Temple's bound for H₈⁷⁺ as a piece of the honeycomb lattice

Nuclei 1–8, each of charge 1, are fixed in the xy plane at (0,2), (2,0), (2,2), (3,1), (5,1), (6,0), (6,2) and (8,0), with x in units of 0.4 and y in units of 0.4√3. An electron in ℝ³, at distances r₁, …, r₈ from them, has H = −½Δ − 1/r₁ − … − 1/r₈ in atomic units. We enclose its ground energy E from a trial function's mean ⟨H⟩ and variance σ².

Bounds are rounded outwards (lower ones down, upper ones up), and gaps come from the printed numbers. Each basis's ⟨H⟩ and Eckart's numerator are rounded up, and ρ and Eckart's denominator down.

The point group C₂h makes the sites within {1,8}, {2,7}, {3,6} and {4,5} equivalent. The distances, which the sums use unrounded, are
site | to 1 | to 2 | to 3 | to 4 | to 5 | to 6 | to 7 | to 8 | others' charge/distance, summed | ⟨H⟩ in its 1s orbital
1 | 0 | 1.6 | 0.8 | 1.39 | 2.12 | 2.77 | 2.4 | 3.49 | 4.13 | −3.97
2 | 1.6 | 0 | 1.39 | 0.8 | 1.39 | 1.6 | 2.12 | 2.4 | 4.83 | −4.50
3 | 0.8 | 1.39 | 0 | 0.8 | 1.39 | 2.12 | 1.6 | 2.77 | 5.40 | −4.68
4 | 1.39 | 0.8 | 0.8 | 0 | 0.8 | 1.39 | 1.39 | 2.12 | 6.39 | −5.18

The ground state has no node, so the group leaves it unchanged, and all trial functions below are invariant too. If ρ is at most the next level of that symmetry, then ⟨(H−E)(H−ρ)⟩ ≥ 0, so E ≥ ⟨H⟩ − σ²/(ρ − ⟨H⟩) once ⟨H⟩ < ρ. Birman–Schwinger with N Sturmian shells on each of the 8 sites and a bounded tail certifies these floors under the first three such levels:
N | lowest | second | third | time
2 | −7.33 | −6.08 | −5.46 | 20 ms
4 | −6.49 | −4.31 | −3.60 | 20 ms
6 | −6.43 | −4.08 | −3.42 | 60 ms
8 | −6.42 | −4.04 | −3.39 | 0.2 s
12 | −6.416 | −4.019 | −3.376 | 2.5 s
So take ρ = −4.02.

As a first trial function u, add up
e^(−3rᵢ²) for i = 1,8;
−e^(−0.4rᵢ²) + 3e^(−3rᵢ²) for i = 2,7;
−e^(−0.4rᵢ²) + 4e^(−3rᵢ²) for i = 3,6;
4e^(−0.4rᵢ²) + 10e^(−3rᵢ²) for i = 4,5.
With T = −½Δ and V = T − H, normalized u has ⟨T⟩ = 1.48, ⟨V⟩ = 7.80, ‖Tu‖² = 6.00, 2⟨Tu,Vu⟩ = 30.27 and ⟨V²⟩ = 66.14. So ⟨H⟩ is in [−6.32, −6.31] and σ² = ‖Hu‖² − ⟨H⟩² ≈ 6.00 − 30.27 + 66.14 − 39.88, from unrounded integrals, is at most 2.00, which gives E ≥ −6.32 − 2.00/2.29 ≥ −7.20.

Now give each site Gaussians with exponents 0.08×2.5ʲ, j = 0–31 for s, 1–10 for p, 1–6 for d and 2–4 for f, and keep their combinations of that symmetry; the interval integrals take 21 s. Temple uses the Ritz vector, and Lehmann's bound is Temple's maximized over the basis, which grows in j or in angular momentum, whichever gives the smaller σ². The split is the percentage of σ² within 0.06 of a site, from 0.06 to 0.6, and beyond 0.6 (uncertified).
basis | size | ⟨H⟩ | σ² ≤ | split | Temple | Lehmann | its gap/(−E)
s, j≤3 | 16 | −6.329 | 2.01 | 36/52/12 | −7.20 | −7.10 | 12%
s, j≤6 | 28 | −6.407 | 0.804 | 80/18/2 | −6.75 | −6.72 | 4.9%
s, j≤10 | 44 | −6.4091 | 0.193 | 69/24/7 | −6.490 | −6.486 | 1.2%
s, j≤15 | 64 | −6.4091 | 0.0741 | 20/61/19 | −6.441 | −6.439 | 0.47%
sp, j≤15 | 144 | −6.41316 | 0.0232 | 61/24/15 | −6.4229 | −6.4223 | 0.14%
sp, j≤20 | 164 | −6.41316 | 0.0107 | 14/53/33 | −6.4177 | −6.4173 | 0.065%
spd, j≤20 | 236 | −6.413640 | 0.00162 | 87/8/5 | −6.41432 | −6.41430 | 0.010%
spd, j≤25 | 256 | −6.413640 | 0.000366 | 41/36/23 | −6.41380 | −6.41378 | 0.0022%
spd, j≤31 | 280 | −6.4136403 | 0.000233 | 7/57/36 | −6.413738 | −6.413725 | 0.0013%
spdf, j≤31 | 328 | −6.4136440 | 0.000148 | 17/71/12 | −6.413706 | −6.413694 | 0.00078%
In the last row Temple's bound is 0.000148/2.39 ≈ 6.2×10⁻⁵ under ⟨H⟩, and beats the Sturmian floor −6.416.

Raising the top exponent from 7.3×10⁶ to 7.1×10⁸ divides σ² by 4.4 and lifts Temple's bound by 0.00052, while the unrounded ⟨H⟩ moves by less than 10⁻⁹. A missing cusp costs variance in proportion to (charge × ψ)² at the site. The best ψ has |ψ| = 0.14 at {1,8}, |ψ| = 0.35 at {2,7}, |ψ| = 0.43 at {3,6} and |ψ| = 0.85 at {4,5}, which, counting every site, predicts shares of 2%, 12%, 17% and 69% (rounded to total 100%); within 0.06 of the sites, the row spd, j≤20 has 2%, 12%, 17% and 69%.

Leaving out some of the 328 functions moves the two unrounded bounds as follows:
left out | ⟨H⟩ rises by | Lehmann falls by
j>10 | 6.7×10⁻⁶ | 0.054
exponents up to 0.2 | 1.6×10⁻⁶ | 7.3×10⁻⁶
p | 0.00011 | 0.0025
d | 7.4×10⁻⁵ | 0.0011
f | 3.7×10⁻⁶ | 3.1×10⁻⁵
those on {1,8} | 0.00046 | 0.00045
those on {2,7} | 0.0029 | 0.014
those on {3,6} | 0.0038 | 0.0080
those on {4,5} | 0.023 | 0.041

With ρ = −6.08 from N = 2, Temple's last gap would be 0.00044 in place of 6.2×10⁻⁵. Ignoring symmetry, ρ couldn't exceed the first excited level, about −5.18 (uncertified), which would widen the gap at least 1.9-fold. Lehmann's method with two levels under ρ = −3.38 gives E ≥ −6.413683. Its floor for the second level of this symmetry, with the second Ritz value, puts that level in [−4.01400, −4.01387], which is [2.39964, 2.39982] above E. By Eckart's inequality, at most (⟨H⟩ − E)/(ρ − E) ≤ 3.9×10⁻⁵/2.39 ≤ 1.7×10⁻⁵ of the last Ritz vector's squared norm lies outside the true state. Altogether −6.413683 ≤ E ≤ −6.413644.